A three-state model of the double occupancy of N1 in 1,2,4,5-tetrazine, bounded by hand

1,2,4,5-Tetrazine, C₂H₂N₄, is the planar ring N–N–CH–N–N–CH, numbered 1 to 6 in that order. The ring atoms lie on a circle in the yz plane, with z pointing from its centre to the middle of N1–N2 and numbers increasing from +z towards +y, and outside bonds are radial. Its bonds, and their symmetric copies, are N1–N2 = 1.31, N2–C3 = 1.33 and C–H = 1.09 Å. Take the Coulomb Hamiltonian Ĥ of 6 π electrons (36 more are frozen) in 6 orbitals: π₁² π₂² π₃² of Hartree–Fock (RHF) in cc-pVDZ, and the 3 virtual π combinations closest to the STO-3G space. A is the double occupancy of N1, n↑n↓ in its atomic π orbital, averaged over its D₂h images. Atomic orbitals are the valence STO-3G functions, projected on the active orbitals and Löwdin-orthogonalized.

Keep only the RHF determinant Φ and the normalized parts π₂² → π₄² of ĤΦ and π₃ → π₆ of AΦ. In that order, rounding defines a finite model. With rows separated by semicolons, the energy above Φ's, in 0.01 Eh, is
H = [0, 10, 0; 10, 67, 0; 0, 0, 58],
and A = 0.26884 + 0.001B, with
B = [0, 62, 89; 62, 0, 0; 89, 0, 48].
Enclose ⟨B⟩ in the lowest eigenvector ψ of H, whose eigenvalue is E₀. Bounds are rounded outwards.

The bounds on s² and 2sΔ, and the second proof's energy U, are rounded up before they are used. Widths and the percentage come from the printed numbers.

Without its first row and column, H has Gershgorin discs that start at 67 and 58. By interlacing, its second eigenvalue is at least β = 58. The discs of B give −151 ≤ B ≤ 151. A trial vector with mean energy U and variance σ² is within an angle of ψ whose sine s obeys s² ≤ σ²/(σ² + (β − U)²). If B has mean b and variance Δ² in it, splitting ψ along and across it gives b − 2sΔ − s²(b + 151) ≤ ⟨B⟩ ≤ b + 2sΔ + s²(151 − b).

Φ itself has U = b = 0, σ² = 10² = 100 and Δ² = 62² + 89² = 11765. So s² ≤ 100/(100 + 58²) ≈ 0.0289, 2sΔ ≤ 36.9, and ⟨B⟩ lies in [−42, 42].

First-order perturbation theory gives (1, −10/67, 0/58), and 20 times that rounds to v = (20, −3, 0). Then v·v = 409, Hv = (−30, −1, 0) and Bv = (−186, 1240, 1780), so U = −597/409 ≈ −1.4596577, σ² = 901/409 − U² ≈ 0.072333, b = −7440/409 ≈ −18.191 and Δ² = 4740596/409 − b² ≈ 11260. So s² ≤ 0.072333/(0.072333 + 59.46²) ≈ 2.05×10⁻⁵, 2sΔ ≤ 0.961, and ⟨B⟩ lies in [−19.2, −17.2].

Correcting each entry but the first by its residual over H_ii − U gives (20, −3 + 5.4/68.5, 0/59.5), and 25 times that rounds to v = (500, −73, 0). Then v·v = 255329, Hv = (−730, 109, 0) and Bv = (−4526, 31000, 44500), so U = −372957/255329 ≈ −1.4606918916, σ² = 544781/255329 − U² ≈ 2.2458×10⁻⁵, b = −4526000/255329 ≈ −17.726 and Δ² = 2961734676/255329 − b² ≈ 11290. So s² ≤ 2.2458×10⁻⁵/(2.2458×10⁻⁵ + 59.461²) ≈ 6.36×10⁻⁹, 2sΔ ≤ 0.0170, and ⟨B⟩ lies in [−17.744, −17.709].

A second proof needs no gap. If H + λB − L is positive, its mean in ψ gives λ⟨B⟩ ≥ L − E₀ ≥ L − U, with U = −1.46069 from the last v. Each L is just under the lowest eigenvalue of H + λB, found numerically, at the best of 12 round λ of each sign. For λ = 0.001 and L = −1.47862 that matrix is [1.47862, 10.062, 0.089; 10.062, 68.47862, 0; 0.089, 0, 59.52662]. Eliminating from the last row up, exactly but shown rounded, leaves [1.478487, 10.062; 10.062, 68.47862], and finally 1.478487 − 10.062²/68.47862 ≈ 1×10⁻⁵. All pivots are positive, so ⟨B⟩ ≥ (−1.47862 + 1.46069)/0.001 = −17.93.

For λ = −0.001 and L = −1.44315 that matrix is [1.44315, 9.938, −0.089; 9.938, 68.44315, 0; −0.089, 0, 59.39515]. Eliminating from the last row up, exactly but shown rounded, leaves [1.443017, 9.938; 9.938, 68.44315], and finally 1.443017 − 9.938²/68.44315 ≈ 1×10⁻⁵. All pivots are positive, so ⟨B⟩ ≤ (−1.44315 + 1.46069)/(−0.001) = −17.54.

The first proof's best interval is 11 times narrower than the second's. Together they put ⟨B⟩ in [−17.744, −17.709], and this model's ⟨A⟩ in [0.251096, 0.251131]. Diagonalization (uncertified) gives E₀ = −1.46069, a second eigenvalue of 58.0 against β = 58, and ⟨B⟩ = −17.734, of whose size the width is 0.20%. With all ¹Ag states of these orbitals, ⟨A⟩ would be 0.1851; the bounds cover neither the truncation nor the rounding.